Five spin-polarized electrons on Haldane's sphere at 2l = 20 with V₁, V₃, V₅ and V₇ repulsion

N = 5 spin-polarized electrons share the 21 orbitals of one Landau level on a sphere, a finite shell with l = 10. That is the value 2l = 5 N − 5 of Laughlin's ν = 1/5 state. With n_m the number of pairs of angular momentum 2l − m (m odd), and Haldane's pseudopotentials V_m as coefficients,
H = n₁ + 0.6 n₃ + 0.4 n₅ + 0.2 n₇.
Bound the ground-state energy E.

Bounds are rounded outwards (lower ones down, upper ones up), and the certificate's constant down. Gaps come from the printed numbers.

The 10 numbers n_m ≥ 0 sum to 10. Spread evenly over the pair states they give 3.705, the mean energy of all 20,349 states. The occupations 100000000000111100000 of the L_z orbitals give E ≤ 2.337. An unrestricted determinant (80 ms) gives E ≤ 2.160. The best vector in 649 occupation states (20 ms) gives E ≤ 1.963. Gaps to the best upper bound are given as shares of the 1.742 gained below that mean.

Minimizing ⟨H⟩ over mean n_m, under conditions that every state obeys, bounds E from below. The rank-k density multipole has the square G_k = 5 + 2 Σ R_k(m) n_m ≥ 0, where the 6j symbol in R_k(m) = 21(−1)^m{10 10 20−m; 10 10 k} makes it a polynomial in x = (20 − m)(21 − m)/220 − 1: R₁ = x, R₂ = (660 x² + 3 x − 220)/437.
With G₁ alone, the minimum 1.137 has n₃ = 55/29 and n₉ = 235/29, where R₁ ≈ 0.391, −0.400 and G₁ = 0. Dually, with rounded multipliers, every V_m ≥ 0.3034 + 0.7586 R₁, and Σ R_k n_m ≥ −2.5, so E ≥ 10·0.3034 − 2.5·0.7586 ≥ 1.137.
With G₁ and G₂ alone, the minimum 1.177 has n₁ ≈ 0.272, n₃ ≈ 1.51 and n₉ ≈ 8.22, where R₂ ≈ 0.300, −0.270, −0.265 and G₁ = G₂ = 0. Dually, again with rounded multipliers, every V_m ≥ 0.3710 + 0.7604 R₁ + 0.2529 R₂, so E ≥ 10·0.3710 − 2.5·1.0133 ≥ 1.176.
With G₁, …, G₈ alone, the minimum 1.221 has n₃ ≈ 1.94, n₇ ≈ 0.281, n₉ ≈ 7.61 and n₁₉ ≈ 0.170, where R₈ ≈ −0.173, 0.147, −0.305, 0.673 and G₁ = G₂ = G₈ = 0.
Each row gives the bound, and the multipole that its minimum violates most, both from unrounded n_m.
conditions | E ≥ | gap | worst multipole | time
G_k, k ≤ 1 | 1.137 | 47% | G₈ = −0.60 | <1 ms
G_k, k ≤ 2 | 1.177 | 45% | G₈ = −0.63 | <1 ms
G_k, k ≤ 3 | 1.177 | 45% | G₈ = −0.63 | <1 ms
G_k, k ≤ 4 | 1.177 | 45% | G₈ = −0.63 | <1 ms
G_k, k ≤ 5 | 1.177 | 45% | G₈ = −0.63 | <1 ms
G_k, k ≤ 6 | 1.177 | 45% | G₈ = −0.63 | <1 ms
G_k, k ≤ 8 | 1.221 | 43% | G₁₆ = −0.28 | <1 ms
G_k, k ≤ 10 | 1.221 | 43% | G₁₆ = −0.28 | 1 ms
G_k, k ≤ 12 | 1.221 | 43% | G₁₆ = −0.28 | 1 ms
G_k, k ≤ 16 | 1.224 | 42% | all ≥ 0 | 2 ms

A rounded certificate for the full linear program subtracts
0.363 G₁ + 0.108 G₂ + 0.082 G₈ + 0.009 G₁₆
from H, leaving the constant −2.81000 and pair energies ≥ 0.40287. So E ≥ 10·0.40287 − 2.81000 ≥ 1.218. The best trial state's excess of 0.745 over that sits, by unrounded values, in G₈ (38%), G₂ (36%), n₁₇ (10%), n₅ (5%), G₁₆ (3%) and n₁₅ (3%), with the other 5% in smaller terms. The unrounded certificate, which isn't printed, proves the stronger 1.224.

For cubic O, O†O + OO† has no three-body part, so it constrains the n_m too. Its positivity for O = a†a†a† (T1: 25 blocks up to 4×4, 30 ms) leaves the bound as it is. Adding O = a†a†a (T2: 29 blocks up to 10×10, 70 ms) gives 1.556 (gap 23%). In all, 1.556 ≤ E ≤ 1.963, with the lower bound from the run with T2, whose own certificate isn't printed.

The mean n_m at each optimum, and the structure factor from all the unrounded n_m (uncertified):
m | x | spread evenly | linear program | + T1, T2 | best trial
1 | 0.73 | 1.86 | 0 | 0.00 | 0.26
3 | 0.39 | 1.67 | 2.00 | 2.21 | 1.62
5 | 0.09 | 1.48 | 0 | 0.00 | 1.39
7 | −0.17 | 1.29 | 0.11 | 1.14 | 0.86
9 | −0.40 | 1.10 | 7.39 | 4.51 | 3.25
11 | −0.59 | 0.90 | 0.46 | 1.50 | 1.25
13 | −0.75 | 0.71 | 0 | 0.60 | 0.30
15 | −0.86 | 0.52 | 0 | 0.00 | 0.16
17 | −0.95 | 0.33 | 0 | 0.00 | 0.51
19 | −0.99 | 0.14 | 0.04 | 0.03 | 0.39
G_k/5 for k = 1, …, 12, linear program: 0, 0, 2.02, 0.55, 0.32, 2.15, 1.29, 0, 1.00, 1.41, 0.30, 0.39.
+ T1, T2: 0.00, 0.18, 1.75, 0.51, 0.73, 1.81, 1.17, 0.51, 0.77, 0.95, 0.63, 0.72.
Best trial: 0.01, 0.49, 1.17, 1.04, 0.68, 1.56, 0.86, 0.69, 1.01, 1.00, 0.66, 0.64.

With the same H and other fluxes:
2l | E ≥ | E ≤
18 | 2.040 | 2.421
19 | 1.788 | 2.165
20 | 1.556 | 1.963
21 | 1.355 | 1.769
The cusp E(19) + E(21) − 2E(20) lies between −0.783 and 0.822, which leaves its sign open.